A lower bound worked in full for H₂PCl, (4e, 4o)

The model geometry is Cs, with these bond lengths in Å: P–Cl 2.08; each P–H 1.43. Angles: H1–P–H2 92°, H1–P–Cl 97°. H is the Coulomb Hamiltonian of 4 electrons in the 4 natural orbitals of a ¹A′ CASSCF/cc-pVDZ solution, with 15 inner orbitals (12 a′, 3 a″) kept full.

Orbitals (Cs labels; main atomic weights):
1 (a′): σ(P–H); P 3p 48%, H 1s 44%
2 (a″): σ(P–H); H 1s 53%, P 3p 44%
3 (a″): σ*(P–H); P 3p 49%, H 1s 46%
4 (a′): σ*(P–H); H 1s 50%, P 3p 30%

With E_pq = Σ_σ a†_pσ a_qσ, and leaving out the constant energy of the nuclei and inner orbitals, H = Σ h_pq E_pq + ½ Σ (pq|rs)(E_pq E_rs − δ_qr E_ps). The integrals below, rounded to whole millihartrees (mEh), define this finite model, whose lower bounds say nothing about the continuum. Those not related to them by permutation symmetry are zero.
h₁₁ = −1838, h₂₂ = −1732, h₃₃ = −1111, h₄₄ = −1147, h₁₄ = −52, h₂₃ = 28
(11|11) = 472, (22|22) = 445, (33|33) = 447, (44|44) = 503, (11|22) = 438, (11|33) = 421, (11|44) = 471, (22|33) = 431, (22|44) = 448, (33|44) = 445
(12|12) = 125, (13|13) = 55, (14|14) = 89, (23|23) = 91, (24|24) = 74, (34|34) = 121
(11|14) = 11, (11|23) = −34, (12|13) = −60, (12|24) = −69, (12|34) = 112, (13|24) = 62, (13|34) = −68, (14|22) = −15, (14|23) = 69, (14|33) = −16, (14|44) = −4, (22|23) = −23, (23|33) = −13, (23|44) = −46, (24|34) = −79

Enclose its lowest singlet energy E by a trial state and a certificate short enough to check.

Energy bounds are rounded outwards (lower ones down, upper ones up), and floors on eigenvalues and the certificate's constant are rounded down. Gaps come from the printed energies.

The determinant Φ with occupations |2200⟩ has E₀ = 2h₁₁ + 2h₂₂ + (11|11) + (22|22) + 4(11|22) − 2(12|12) = −4721. These orthogonal functions have its spin:
E₃₂²Φ/2, with coupling to Φ (23|23) = 91, lies −2h₂₂ + 2h₃₃ − (22|22) + (33|33) − 4(11|22) + 4(11|33) + 2(12|12) − 2(13|13) = 1316 above it
E₄₁²Φ/2, with coupling to Φ (14|14) = 89, lies −2h₁₁ + 2h₄₄ − (11|11) + (44|44) − 4(11|22) + 4(22|44) + 2(12|12) − 2(24|24) = 1555 above it
E₃₁E₄₂Φ, with squared norm 4 and coupling to Φ 4(13|24) − 2(14|23) = 110
E₄₂²Φ/2, with coupling to Φ (24|24) = 74
E₃₁²Φ/2, with coupling to Φ (13|13) = 55
On Φ and these, H − E₀ has the lower triangle [0; 91, 1316; 89, 0, 1555; 110, −362, −362, 5852; 74, 121, 125, 24, 1432; 55, 125, 121, 24, 0, 1469]. The coefficients 1, −0.07, −0.06, −0.03, −0.04, −0.03 give E ≤ −4721 − 18.7981/1.0146 ≤ −4739.52. Full CI, which is numerically exact, gives E ≤ −4751.805, so the correlation energy E₀ − E is 30.805 mEh.

On 4 electrons, H is a sum over pairs of K = (h + h′)/3 + v, where h and h′ act on the pair's two electrons and v is their repulsion. A singlet has on average 3 singlet and 3 triplet pairs. Each costs at least K's lowest eigenvalue for its spin (the D condition). The normalized pair 11 has 2×(−1838)/3 + 472 = −753.3, and 12 has (−1838 − 1732)/3 + 438 ± 125. Here are K's blocks, as rounded lower triangles, each with a floor on its eigenvalues that was proved by exact elimination.
Singlet 11, 14, 22, 23, 33, 44: [−753.3; −9.0, −435.0; 125.0, −97.6, −709.7; −84.9, 174.0, −19.3, −425.7; 55.0, −96.2, 91.0, −5.2, −293.7; 89.0, −30.2, 74.0, −111.7, 121.0, −261.7] ≥ −879.9
Singlet 12, 13, 24, 34: [−627.0; −84.7, −507.0; −101.3, 181.0, −437.7; 131.0, −101.3, −115.7, −186.7] ≥ −685.5
Triplet 12, 13, 24, 34: [−877.0; 35.3, −617.0; −36.7, 43.0, −585.7; −7.0, −34.7, 42.3, −428.7] ≥ −887.8
Triplet 14, 23: [−613.0; 50.0, −607.7] ≥ −660.5
So E ≥ −3×879.9 − 3×887.8 = −5303.1, a gap of 1790% of the correlation energy.

Holes give the Q condition. The full shell has the Fock elements F₁₁ = −1838 + 472 + 2×438 − 125 + 2×421 − 55 + 2×471 − 89 = 1025, F₂₂ = −1732 + 445 + 2×438 − 125 + 2×431 − 91 + 2×448 − 74 = 1057, F₃₃ = −1111 + 447 + 2×421 − 55 + 2×431 − 91 + 2×445 − 121 = 1663, F₄₄ = −1147 + 503 + 2×471 − 89 + 2×448 − 74 + 2×445 − 121 = 1800, F₁₄ = 30 and F₂₃ = −29, and the energy tr(h + F) = −283. Its 4 holes have −F for h and the same repulsion, and form 3 singlet and 3 triplet pairs.
Singlet 11, 14, 22, 23, 33, 44: [−211.3; 1.4, −381.7; 125.0, −97.6, −259.7; −84.9, 174.0, −18.9, −384.7; 55.0, −96.2, 91.0, −4.7, −661.7; 89.0, −19.8, 74.0, −111.7, 121.0, −697.0] ≥ −833.4
Singlet 12, 13, 24, 34: [−131.0; −84.3, −420.0; −94.0, 181.0, −430.3; 131.0, −94.0, −115.3, −588.3] ≥ −660.5
Triplet 12, 13, 24, 34: [−381.0; 35.7, −530.0; −44.0, 43.0, −578.3; −7.0, −42.0, 42.7, −830.3] ≥ −845.1
Triplet 14, 23: [−559.7; 50.0, −566.7] ≥ −613.4
So E ≥ −283 − 3×833.4 − 3×845.1 = −5318.5, a gap of 1840%.

Subtracting squares first does better. Let γ_pq = ⟨E_pq⟩ and Γ_pq,rs = Σ_στ ⟨a†_pσ a†_qτ a_sτ a_rσ⟩ = Γ_qp,sr = Γ_rs,pq in a real state, so that ⟨H⟩ = Σ h_pq γ_pq + ½ Σ (pr|qs) Γ_pq,rs. ‖B‖² is ⟨B†B⟩ summed over any spin components, P†_pq = a†_p↑a†_q↓ + a†_q↑a†_p↓ (one term if p = q), and σ_pq = a†_p σ a_q with Pauli's matrices.
s₁ = ‖P†₁₂ − 0.64P†₁₃ − 0.6P†₂₄ + 0.1P†₃₄‖² = 3.5592 − 1.4096γ₁₁ − 1.36γ₂₂ − 0.4196γ₃₃ − 0.37γ₄₄ + 1.328γ₁₄ + 1.4γ₂₃ + Γ₁₂,₁₂ + Γ₁₂,₂₁ + 0.4096Γ₁₃,₁₃ + 0.4096Γ₁₃,₃₁ + 0.36Γ₂₄,₂₄ + 0.36Γ₂₄,₄₂ + 0.01Γ₃₄,₃₄ + 0.01Γ₃₄,₄₃ − 1.28Γ₁₂,₁₃ − 1.2Γ₁₂,₂₄ − 1.28Γ₁₂,₃₁ + 0.2Γ₁₂,₃₄ − 1.2Γ₁₂,₄₂ + 0.2Γ₁₂,₄₃ + 0.768Γ₁₃,₂₄ − 0.128Γ₁₃,₃₄ + 0.768Γ₁₃,₄₂ − 0.128Γ₁₃,₄₃ − 0.12Γ₂₄,₃₄ − 0.12Γ₂₄,₄₃
s₂ = ‖P†₂₂ + 0.91P†₁₁ + 0.13P†₄₄ + 0.11P†₃₃‖² = 1.8571 − 0.8281γ₁₁ − γ₂₂ − 0.0121γ₃₃ − 0.0169γ₄₄ + 0.41405Γ₁₁,₁₁ + 0.5Γ₂₂,₂₂ + 0.00605Γ₃₃,₃₃ + 0.00845Γ₄₄,₄₄ + 0.91Γ₁₁,₂₂ + 0.1001Γ₁₁,₃₃ + 0.1183Γ₁₁,₄₄ + 0.11Γ₂₂,₃₃ + 0.13Γ₂₂,₄₄ + 0.0143Γ₃₃,₄₄
s₃ = ‖P†₁₄ + 0.7P†₂₃ − 0.69P†₂₂ − 0.06P†₃₃‖² = 3.4597 − γ₁₁ − 0.9661γ₂₂ − 0.4936γ₃₃ − γ₄₄ + 1.05γ₂₃ + Γ₁₄,₁₄ + Γ₁₄,₄₁ + 0.23805Γ₂₂,₂₂ + 0.49Γ₂₃,₂₃ + 0.49Γ₂₃,₃₂ + 0.0018Γ₃₃,₃₃ − 1.38Γ₁₄,₂₂ + 1.4Γ₁₄,₂₃ + 1.4Γ₁₄,₃₂ − 0.12Γ₁₄,₃₃ − 0.966Γ₂₂,₂₃ + 0.0414Γ₂₂,₃₃ − 0.084Γ₂₃,₃₃
s₄ = ‖P†₁₃ + 0.87P†₁₂ + 0.39P†₂₄ + 0.07P†₃₄‖² = 3.8278 − 1.7569γ₁₁ − 0.909γ₂₂ − 1.0049γ₃₃ − 0.157γ₄₄ − 0.8186γ₁₄ − 1.7946γ₂₃ + 0.7569Γ₁₂,₁₂ + 0.7569Γ₁₂,₂₁ + Γ₁₃,₁₃ + Γ₁₃,₃₁ + 0.1521Γ₂₄,₂₄ + 0.1521Γ₂₄,₄₂ + 0.0049Γ₃₄,₃₄ + 0.0049Γ₃₄,₄₃ + 1.74Γ₁₂,₁₃ + 0.6786Γ₁₂,₂₄ + 1.74Γ₁₂,₃₁ + 0.1218Γ₁₂,₃₄ + 0.6786Γ₁₂,₄₂ + 0.1218Γ₁₂,₄₃ + 0.78Γ₁₃,₂₄ + 0.14Γ₁₃,₃₄ + 0.78Γ₁₃,₄₂ + 0.14Γ₁₃,₄₃ + 0.0546Γ₂₄,₃₄ + 0.0546Γ₂₄,₄₃
s₅ = ‖P†₂₃ − 0.81P†₁₁ + 0.75P†₁₄ − 0.08P†₄₄‖² = 3.7875 − 1.2186γ₁₁ − γ₂₂ − γ₃₃ − 0.5689γ₄₄ + 1.335γ₁₄ + 0.32805Γ₁₁,₁₁ + 0.5625Γ₁₄,₁₄ + 0.5625Γ₁₄,₄₁ + Γ₂₃,₂₃ + Γ₂₃,₃₂ + 0.0032Γ₄₄,₄₄ − 1.215Γ₁₁,₁₄ − 1.62Γ₁₁,₂₃ + 0.0648Γ₁₁,₄₄ + 1.5Γ₁₄,₂₃ + 1.5Γ₁₄,₃₂ − 0.12Γ₁₄,₄₄ − 0.16Γ₂₃,₄₄
s₆ = ‖σ₁₄ + 0.92σ₂₃ − 0.12σ₃₂ − 0.12σ₄₁‖² = 0.0432γ₁₁ + 0.0432γ₂₂ + 2.5392γ₃₃ + 3γ₄₄ − 2.0288Γ₁₄,₁₄ − 1.0144Γ₁₄,₄₁ − 1.7216Γ₂₃,₂₃ − 0.8608Γ₂₃,₃₂ + 0.72Γ₁₁,₄₄ + 0.9216Γ₁₂,₃₄ + 0.4608Γ₁₂,₄₃ − 3.7376Γ₁₃,₂₄ − 1.8688Γ₁₃,₄₂ + 0.6624Γ₂₂,₃₃
s₇ = ‖σ₂₄ + 0.96σ₁₃ − 0.1σ₄₂ − 0.08σ₃₁‖² = 0.0192γ₁₁ + 0.03γ₂₂ + 2.7648γ₃₃ + 3γ₄₄ − 1.856Γ₁₃,₁₃ − 0.928Γ₁₃,₃₁ − 2.02Γ₂₄,₂₄ − 1.01Γ₂₄,₄₂ + 0.4608Γ₁₁,₃₃ + 0.352Γ₁₂,₃₄ + 0.704Γ₁₂,₄₃ − 3.872Γ₁₄,₂₃ − 1.936Γ₁₄,₃₂ + 0.6Γ₂₂,₄₄
s₈ = ‖E₂₃ + 0.83E₁₄ + 0.14E₃₂ + 0.13E₄₁‖² = 0.0169γ₁₁ + 0.0196γ₂₂ + γ₃₃ + 0.6889γ₄₄ + 0.7058Γ₁₄,₄₁ + 1.0196Γ₂₃,₃₂ + 0.2158Γ₁₁,₄₄ + 0.4924Γ₁₂,₄₃ + 1.6964Γ₁₃,₄₂ + 0.28Γ₂₂,₃₃
s₉ = ‖P†₁₄ − 0.63P†₂₃ + 0.14P†₁₁‖² = 2.8134 − 1.0196γ₁₁ − 0.3969γ₂₂ − 0.3969γ₃₃ − γ₄₄ − 0.28γ₁₄ + 0.0098Γ₁₁,₁₁ + Γ₁₄,₁₄ + Γ₁₄,₄₁ + 0.3969Γ₂₃,₂₃ + 0.3969Γ₂₃,₃₂ + 0.28Γ₁₁,₁₄ − 0.1764Γ₁₁,₂₃ − 1.26Γ₁₄,₂₃ − 1.26Γ₁₄,₃₂
s₁₀ = ‖E₂₄ + 0.83E₁₃ + 0.08E₄₂ + 0.06E₃₁‖² = 0.0036γ₁₁ + 0.0064γ₂₂ + 0.6889γ₃₃ + γ₄₄ + 0.6925Γ₁₃,₃₁ + 1.0064Γ₂₄,₄₂ + 0.0996Γ₁₁,₃₃ + 0.2528Γ₁₂,₃₄ + 1.6696Γ₁₄,₃₂ + 0.16Γ₂₂,₄₄

In ⟨H⟩ − 117s₁ − 135s₂ − 88s₃ − 24s₄ − 63s₅ − 45.1s₆ − 42s₇ − 78s₈ − 14s₉ − 73s₁₀, these coefficients change:
constant: −3.5592×117 − 1.8571×135 − 3.4597×88 − 3.8278×24 − 3.7875×63 − 2.8134×14 ≥ −1341.46
γ₁₁: −1838 + 1.4096×117 + 0.8281×135 + 88 + 1.7569×24 + 1.2186×63 − 0.0432×45.1 − 0.0192×42 − 0.0169×78 + 1.0196×14 − 0.0036×73 ≈ −1344.41
γ₂₂: −1732 + 1.36×117 + 135 + 0.9661×88 + 0.909×24 + 63 − 0.0432×45.1 − 0.03×42 − 0.0196×78 + 0.3969×14 − 0.0064×73 ≈ −1267.69
γ₃₃: −1111 + 0.4196×117 + 0.0121×135 + 0.4936×88 + 1.0049×24 + 63 − 2.5392×45.1 − 2.7648×42 − 78 + 0.3969×14 − 0.6889×73 ≈ −1283.09
γ₄₄: −1147 + 0.37×117 + 0.0169×135 + 88 + 0.157×24 + 0.5689×63 − 3×45.1 − 3×42 − 0.6889×78 + 14 − 73 ≈ −1347.85
γ₁₄: −104 − 1.328×117 + 0.8186×24 − 1.335×63 + 0.28×14 ≈ −319.91
γ₂₃: 56 − 1.4×117 − 1.05×88 + 1.7946×24 ≈ −157.13
Γ₁₁,₁₁: 236 − 0.41405×135 − 0.32805×63 − 0.0098×14 ≈ 159.3
Γ₁₂,₁₂: 438 − 117 − 0.7569×24 ≈ 302.83
Γ₁₂,₂₁: 125 − 117 − 0.7569×24 ≈ −10.17
Γ₁₃,₁₃: 421 − 0.4096×117 − 24 + 1.856×42 ≈ 427.03
Γ₁₃,₃₁: 55 − 0.4096×117 − 24 + 0.928×42 − 0.6925×73 ≈ −28.5
Γ₁₄,₁₄: 471 − 88 − 0.5625×63 + 2.0288×45.1 − 14 ≈ 425.06
Γ₁₄,₄₁: 89 − 88 − 0.5625×63 + 1.0144×45.1 − 0.7058×78 − 14 ≈ −57.74
Γ₂₂,₂₂: 222.5 − 0.5×135 − 0.23805×88 ≈ 134.05
Γ₂₃,₂₃: 431 − 0.49×88 − 63 + 1.7216×45.1 − 0.3969×14 ≈ 396.97
Γ₂₃,₃₂: 91 − 0.49×88 − 63 + 0.8608×45.1 − 1.0196×78 − 0.3969×14 ≈ −61.38
Γ₂₄,₂₄: 448 − 0.36×117 − 0.1521×24 + 2.02×42 ≈ 487.07
Γ₂₄,₄₂: 74 − 0.36×117 − 0.1521×24 + 1.01×42 − 1.0064×73 ≈ −2.82
Γ₃₃,₃₃: 223.5 − 0.00605×135 − 0.0018×88 ≈ 222.52
Γ₃₄,₃₄: 445 − 0.01×117 − 0.0049×24 ≈ 443.71
Γ₃₄,₄₃: 121 − 0.01×117 − 0.0049×24 ≈ 119.71
Γ₄₄,₄₄: 251.5 − 0.00845×135 − 0.0032×63 ≈ 250.16
Γ₁₁,₁₄: 22 + 1.215×63 − 0.28×14 ≈ 94.63
Γ₁₁,₂₂: 125 − 0.91×135 = 2.15
Γ₁₁,₂₃: −120 + 1.62×63 + 0.1764×14 ≈ −15.47
Γ₁₁,₃₃: 55 − 0.1001×135 − 0.4608×42 − 0.0996×73 ≈ 14.86
Γ₁₁,₄₄: 89 − 0.1183×135 − 0.0648×63 − 0.72×45.1 − 0.2158×78 ≈ 19.64
Γ₁₂,₁₃: −68 + 1.28×117 − 1.74×24 = 40
Γ₁₂,₂₄: −138 + 1.2×117 − 0.6786×24 ≈ −13.89
Γ₁₂,₃₁: −120 + 1.28×117 − 1.74×24 = −12
Γ₁₂,₃₄: 124 − 0.2×117 − 0.1218×24 − 0.9216×45.1 − 0.352×42 − 0.2528×73 ≈ 22.87
Γ₁₂,₄₂: −30 + 1.2×117 − 0.6786×24 ≈ 94.11
Γ₁₂,₄₃: 138 − 0.2×117 − 0.1218×24 − 0.4608×45.1 − 0.704×42 − 0.4924×78 ≈ 22.92
Γ₁₃,₂₄: 224 − 0.768×117 − 0.78×24 + 3.7376×45.1 ≈ 283.99
Γ₁₃,₃₄: −136 + 0.128×117 − 0.14×24 ≈ −124.38
Γ₁₃,₄₂: 138 − 0.768×117 − 0.78×24 + 1.8688×45.1 − 1.6964×78 ≈ −18.61
Γ₁₃,₄₃: −32 + 0.128×117 − 0.14×24 ≈ −20.38
Γ₁₄,₂₂: −138 + 1.38×88 = −16.56
Γ₁₄,₂₃: 224 − 1.4×88 − 1.5×63 + 3.872×42 + 1.26×14 ≈ 186.56
Γ₁₄,₃₂: 124 − 1.4×88 − 1.5×63 + 1.936×42 + 1.26×14 − 1.6696×73 ≈ −116.63
Γ₁₄,₃₃: −136 + 0.12×88 = −125.44
Γ₁₄,₄₄: −8 + 0.12×63 = −0.44
Γ₂₂,₂₃: −46 + 0.966×88 ≈ 39.01
Γ₂₂,₃₃: 91 − 0.11×135 − 0.0414×88 − 0.6624×45.1 − 0.28×78 ≈ 20.79
Γ₂₂,₄₄: 74 − 0.13×135 − 0.6×42 − 0.16×73 = 19.57
Γ₂₃,₃₃: −26 + 0.084×88 ≈ −18.61
Γ₂₃,₄₄: −158 + 0.16×63 = −147.92
Γ₂₄,₃₄: −92 + 0.12×117 − 0.0546×24 ≈ −79.27
Γ₂₄,₄₃: −158 + 0.12×117 − 0.0546×24 ≈ −145.27
Γ₃₃,₄₄: 121 − 0.0143×135 ≈ 119.07
Sharing each, unrounded, among its equal moments gives new integrals, and a new K.
Singlet 11, 14, 22, 23, 33, 44: [−577.67; −8.49, −530.10; 2.15, −11.71, −577.03; −10.94, 34.97, −9.45, −514.68; 14.86, −88.70, 20.79, −50.19, −410.34; 19.64, −75.72, 19.57, −104.60, 119.07, −398.25] ≥ −580.09
Singlet 12, 13, 24, 34: [−578.03; −12.19, −477.30; −13.21, 132.69, −387.60; 22.90, −125.70, −138.46, −313.56] ≥ −580.09
Triplet 12, 13, 24, 34: [−557.70; −0.19, −420.30; −0.68, 151.30, −381.96; −0.02, 1.32, 6.81, −552.98] ≥ −557.77
Triplet 14, 23: [−414.62; 151.60, −391.91] ≥ −555.29
So E ≥ −1341.46 − 3×580.09 − 3×557.77 = −4755.04, a gap of 11%, and with the short trial state −4755.04 ≤ E ≤ −4739.52.

What each square buys, with the weights optimized afresh each time:
square | E ≥ with those up to it | E ≥ with all but it
s₁ | −5029 | −4998
s₂ | −4852.2 | −4994
s₃ | −4817.7 | −4807.7
s₄ | −4801.7 | −4778.3
s₅ | −4780.9 | −4785.2
s₆ | −4773.3 | −4771.4
s₇ | −4763.9 | −4765.8
s₈ | −4757.3 | −4763.4
s₉ | −4756.4 | −4756.5
s₁₀ | −4754.3 | −4756.4

A semidefinite program over all squares of aa, a†a† and a†a (DQG) certifies −4752.643 (a gap of 2.7%, in 0.02 s). Adding T1 and T2′, the sums of two squares of cubic operators whose three-electron terms cancel, gives −4751.806 (exact but for rounding).